Sturmian bounds for Li₃H₃¹¹⁺ as a trigonal prism

Nuclei 1–3 (charge 1) are at height z = 0.72, 0.72 from the z axis, at azimuths 0°, 120° and 240°; nuclei 4–6 (charge 3) are at height z = −0.72, 0.72 from the z axis, at azimuths 0°, 120° and 240°. They are held fixed. An electron in ℝ³, at distances r₁, …, r₆ from them, has H = −½Δ − 1/r₁ − 1/r₂ − 1/r₃ − 3/r₄ − 3/r₅ − 3/r₆ in atomic units. We enclose its ground energy E.

Bounds are rounded outwards (lower ones down, upper ones up), and the ratios Mv/v up for E's lower bound and down for its upper one. Gaps and percentages of −E come from the printed bounds.

The point group C₃v makes the sites within {1–3} and {4–6} equivalent. The table gives the distances Rᵢⱼ, the potential of the other charges Zⱼ, and ⟨H⟩ (rounded up) in each nucleus's own 1s orbital. Distances, overlaps and matrices are shown rounded, but used unrounded.
site | to 1 | to 2 | to 3 | to 4 | to 5 | to 6 | Σ Zⱼ/Rᵢⱼ | 1s energy
1 | 0 | 1.25 | 1.25 | 1.44 | 1.90 | 1.90 | 6.84 | −6.55
4 | 1.44 | 1.90 | 1.90 | 0 | 1.25 | 1.25 | 6.56 | −11.0
Site 4 gives E ≤ −11.0, and merging all 12 units of charge gives E ≥ −72.

In the inner product of −½Δ + k²/2, k/rᵢ = Σₙ Pᵢₙ/n, where Pᵢₙ projects on the n² Sturmians of shell n about site i (hydrogen orbitals, all with exponent k). So H ≥ −k²/2 exactly when K = Σ ZᵢPᵢₙ/n is at most k (Birman–Schwinger). Past shell N, replacing 1/n by 1/(N+1) raises K and gives a lower bound on E, while replacing it by 0 gives an upper bound. As Σₙ Pᵢₙ = 1, either leaves a finite matrix.

For N = 1, K ≤ 6 + ½Σ ZᵢPᵢ₁, and that sum's nonzero eigenvalues are those of Mᵢⱼ = S(Rᵢⱼ)Zⱼ, with the overlap S(R) = (1+kR)e^(−kR). For a positive v, the top one lies between the least and greatest (Mv)ᵢ/vᵢ (Collatz–Wielandt). At k = 7.6, S(1.25) = 0.00080 and the rest are under 0.0005. With v = 1 the greatest ratio is 3.006. So K ≤ 6 + 3.006/2 ≤ 7.6, and E ≥ −28.88.
For the upper bound, K ≥ Σ ZᵢPᵢ₁. At k = 3.4, S(1.25) = 0.075, S(1.44) = 0.044 and S(1.90) = 0.012. With v = 1 on {4–6} alone the least ratio is 3.452. So K reaches 3.452 ≥ 3.4, and E ≤ −5.78.

More shells, with k tuned, give these bounds in interval arithmetic. Only functions invariant under C₃v are needed, as the ground state is positive.
N | functions | tail 12/(N+1) | lower | upper | gap/(−E) | time
1 | 2 | 6 | −28.2 | −5.9 | 184% | 40 ms
2 | 8 | 4 | −18.2 | −7.5 | 88% | 20 ms
3 | 20 | 3 | −14.4 | −9.5 | 40% | 30 ms
4 | 40 | 12/5 | −13.0 | −10.8 | 18% | 30 ms
6 | 112 | 12/7 | −12.36 | −11.82 | 4.5% | 60 ms
8 | 240 | 4/3 | −12.23 | −11.98 | 2.1% | 0.1 s
12 | 728 | 12/13 | −12.163 | −12.084 | 0.65% | 0.7 s
16 | 1632 | 12/17 | −12.147 | −12.109 | 0.31% | 4.5 s
17 | 1938 | 2/3 | −12.145 | −12.113 | 0.26% | 8.5 s
From N = 8 to 17 the gap falls like N^−2.7. The upper bound passes site 4's −11.0 by N = 6. An uncertified Ritz calculation in 321 Gaussians gives −12.131.

A cut only misprices the weight beyond it. Here, uncertified, are the N = 17 trial state's weights ⟨Pᵢₙ⟩ in percent, the Gaussians' ⟨1/rᵢ⟩ = −∂E/∂Zᵢ, and the same derivative of the N = 2 lower bound.
site | n=1 | 2 | 3 | 4 | 5 | 6 | 7 | n>7 | ⟨1/rᵢ⟩ | at N=2
1 | 0.1 | 1.0 | 6.2 | 20.1 | 31.4 | 20.5 | 5.2 | 15.5 | 0.616 | 1.96
4 | 24.7 | 17.9 | 21.5 | 19.4 | 7.0 | 2.6 | 2.1 | 4.8 | 1.53 | 3.28
So ⟨−½Δ⟩ ≈ −12.13 + 3×0.616 + 9×1.53 ≈ 3.5. Cutting only some sites from 12 shells to 2 drops the lower bound from −12.17 to −14.76 for {4–6} (21% of −E) and −13.81 for {1–3} (14%).

Taking one nucleus away, with the others fixed, releases its repulsion less the rise in E:
removed | N | new E | repulsion lost | net energy released
1 | 10 | [−11.57, −11.45] | [6.836, 6.837] | [6.14, 6.30]
4 | 10 | [−9.25, −9.10] | [19.666, 19.667] | [16.62, 16.81]
Losing nucleus 4 provably releases most among these.